Bounds on the spread of a 4a₁ hole in nitryl fluoride

Nitryl fluoride, O₂NF, is planar (yz), with N–F in that order along the twofold axis z. It has N–O = 1.18 Å, N–F = 1.46 Å and ∠ONF = 112°. Ĥ is the Coulomb Hamiltonian of 24 electrons (8 more are frozen) in 14 orbitals: 4a₁² 5a₁² 2b₂² 6a₁² 7a₁² 1b₁² 3b₂² 4b₂² 2b₁² 8a₁² 5b₂² 1a₂² of Hartree–Fock (RHF) in cc-pVDZ, and the lowest 2 of the 4 virtual combinations closest to the STO-3G space. Its rounded integrals define a finite-basis problem, not the continuum one. Energies are in eV, with totals counted from E(RHF) = −303.430 Eh. The Fock levels are 4a₁ −47.89 (39% on N), 5a₁ −43.74 (65% on F), 2b₂ −41.67 (64% on O), 6a₁ −26.46 (51% on O), 7a₁ −23.38 (58% on O), 1b₁ −22.78 (49% on N), 3b₂ −22.32 (76% on O), 4b₂ −19.28 (84% on F), 2b₁ −18.55 (81% on F), 8a₁ −15.82 (66% on O), 5b₂ −15.42 (93% on O), 1a₂ −14.54 (100% on O), 3b₁ 2.74 (51% on O) and 9a₁ 5.68 (47% on N). Percentages are uncertified weights of orbitals on sets of like atoms and, below, of vectors in excitations i → a of the RHF determinant (only the largest are listed).

ψ is the lowest of 861 ¹A₁ states (in C₂v). An electron is suddenly removed from 4a₁. Bound the probability F(t) that the ion is left less than t above ψ, from k Lanczos steps on the normalized hole state. Their diagonal and off-diagonal elements a_k and b_k are fixed by its first 2k energy moments (ψ comes from an untimed, verified diagonalization). Bounds are rounded outwards. Widths are taken from the printed bounds; other table entries, intermediate steps and diagnostics use unrounded values.

The 4a₁ spin orbital has occupation 0.9988, and its hole spreads over 4840 ²A₁ states with mean a₁ = 47.411, against Koopmans' 47.89. The variance, b₁² = 7.314², is 22% 5a₁ 8a₁ → 9a₁, 16% 2b₂ 1a₂ → 3b₁ and 6.6% 6a₁ 1b₁ → 3b₁. By Cantelli, F(39) ≤ 7.314²/(7.314² + 8.411²) ≈ 0.431 and F(63) ≥ 15.589²/(7.314² + 15.589²) ≈ 0.819.

With a₂ = 58.830 and b₂ = 14.706, the orthonormal polynomials at t = 51 are p₁ = 3.589/7.314 = 0.4907 and p₂ = (−7.830×0.4907 − 7.314)/14.706 = −0.7586. So a line at 51 can hold at most 1/(1 + 0.4907² + 0.7586²) ≈ 0.551. It does so when the Lanczos matrix is extended to 3×3 with the diagonal element 51 − 14.706×0.4907/(−0.7586) ≈ 60.5, which gives the rounded weights 0.4161 at 40.4, 0.5505 at 51 and 0.0334 at 75.3. By the Chebyshev–Markov–Stieltjes inequalities, its weight below t, without and with that line, encloses the true one: F(51) is in [0.415, 0.967]. No gap is needed.

The chain goes on with (a, b) = (69.3, 24.2), (75.1, 33.8), …, and 32 steps take 830 ms. The table bounds F(t), and its last row the most that any cell of a fine partition of the energy axis can hold:
t | k = 1 | k = 2 | k = 4 | k = 8 | k = 16 | k = 32
39 | [0, 0.431] | [0, 0.292] | [0, 0.262] | [0.001, 0.190] | [0.006, 0.128] | [0.017, 0.081]
43 | [0, 0.734] | [0, 0.722] | [0.007, 0.667] | [0.019, 0.625] | [0.036, 0.580] | [0.069, 0.503]
45 | [0, 0.903] | [0.004, 0.880] | [0.061, 0.809] | [0.118, 0.762] | [0.199, 0.713] | [0.329, 0.658]
47 | [0, 0.998] | [0.099, 0.928] | [0.178, 0.887] | [0.276, 0.836] | [0.399, 0.773] | [0.520, 0.709]
49 | [0.044, 1] | [0.265, 0.951] | [0.320, 0.928] | [0.422, 0.882] | [0.525, 0.822] | [0.602, 0.760]
51 | [0.193, 1] | [0.415, 0.967] | [0.454, 0.952] | [0.540, 0.915] | [0.608, 0.871] | [0.658, 0.821]
55 | [0.518, 1] | [0.613, 0.990] | [0.658, 0.979] | [0.704, 0.961] | [0.737, 0.946] | [0.785, 0.922]
63 | [0.819, 1] | [0.819, 1] | [0.863, 0.998] | [0.891, 0.994] | [0.918, 0.987] | [0.935, 0.976]
any one line | ≤ 1 | ≤ 0.89 | ≤ 0.76 | ≤ 0.66 | ≤ 0.58 | ≤ 0.48

Diagonalization (uncertified) finds the main lines 0.042 at 42.27 (4.4% 6a₁ 7a₁ → 9a₁), 0.053 at 43.59 (4.9% 4a₁ hole), 0.021 at 43.68 (4.0% 6a₁ 2b₁ 8a₁ → 3b₁ 9a₁) and 0.036 at 44.09 (5.4% 7a₁ 2b₁ 5b₂ 1a₂ → 3b₁² 9a₁). The widest interval left, at t = 43, is 0.59 eV from the line at 43.59. At k = 32, the moments prove that no state of the ion holds half of the 4a₁ hole, so the orbital picture fails for it.

For each hole, the same bounds on F at a window's two ends bound the weight in it:
hole | occupation | a₁ | b₁ | k | heaviest Ritz line | window | weight in it
4a₁ | 0.999 | 47.41 | 7.31 | 32 | 0.451 at 43.16 | 41 to 45 | [0.139, 0.628]
5a₁ | 0.999 | 43.49 | 8.00 | 32 | 0.391 at 41.59 | 40 to 44 | [0.048, 0.695]
2b₂ | 1.000 | 41.35 | 7.02 | 32 | 0.461 at 39.84 | 38 to 42 | [0.133, 0.683]
6a₁ | 0.992 | 26.55 | 7.51 | 32 | 0.316 at 21.60 | 20 to 24 | [0.482, 0.609]
7a₁ | 0.994 | 23.37 | 6.88 | 32 | 0.469 at 19.20 | 17 to 21 | [0.548, 0.642]
1b₁ | 0.989 | 22.69 | 6.55 | 32 | 0.555 at 18.34 | 16 to 20 | [0.554, 0.559]
3b₂ | 0.998 | 22.25 | 7.10 | 32 | 0.743 at 19.24 | 17 to 21 | [0.745, 0.771]
4b₂ | 1.000 | 19.11 | 7.82 | 32 | 0.748 at 15.48 | 13 to 17 | [0.747, 0.757]
2b₁ | 0.994 | 18.41 | 7.83 | 32 | 0.784 at 14.87 | 13 to 17 | [0.783, 0.785]
8a₁ | 0.980 | 16.29 | 7.14 | 32 | 0.837 at 13.65 | 12 to 16 | [0.836, 0.838]
5b₂ | 0.995 | 15.58 | 6.78 | 32 | 0.842 at 13.00 | 11 to 15 | [0.841, 0.842]
1a₂ | 0.965 | 15.33 | 6.75 | 32 | 0.891 at 13.17 | 11 to 15 | [0.890, 0.891]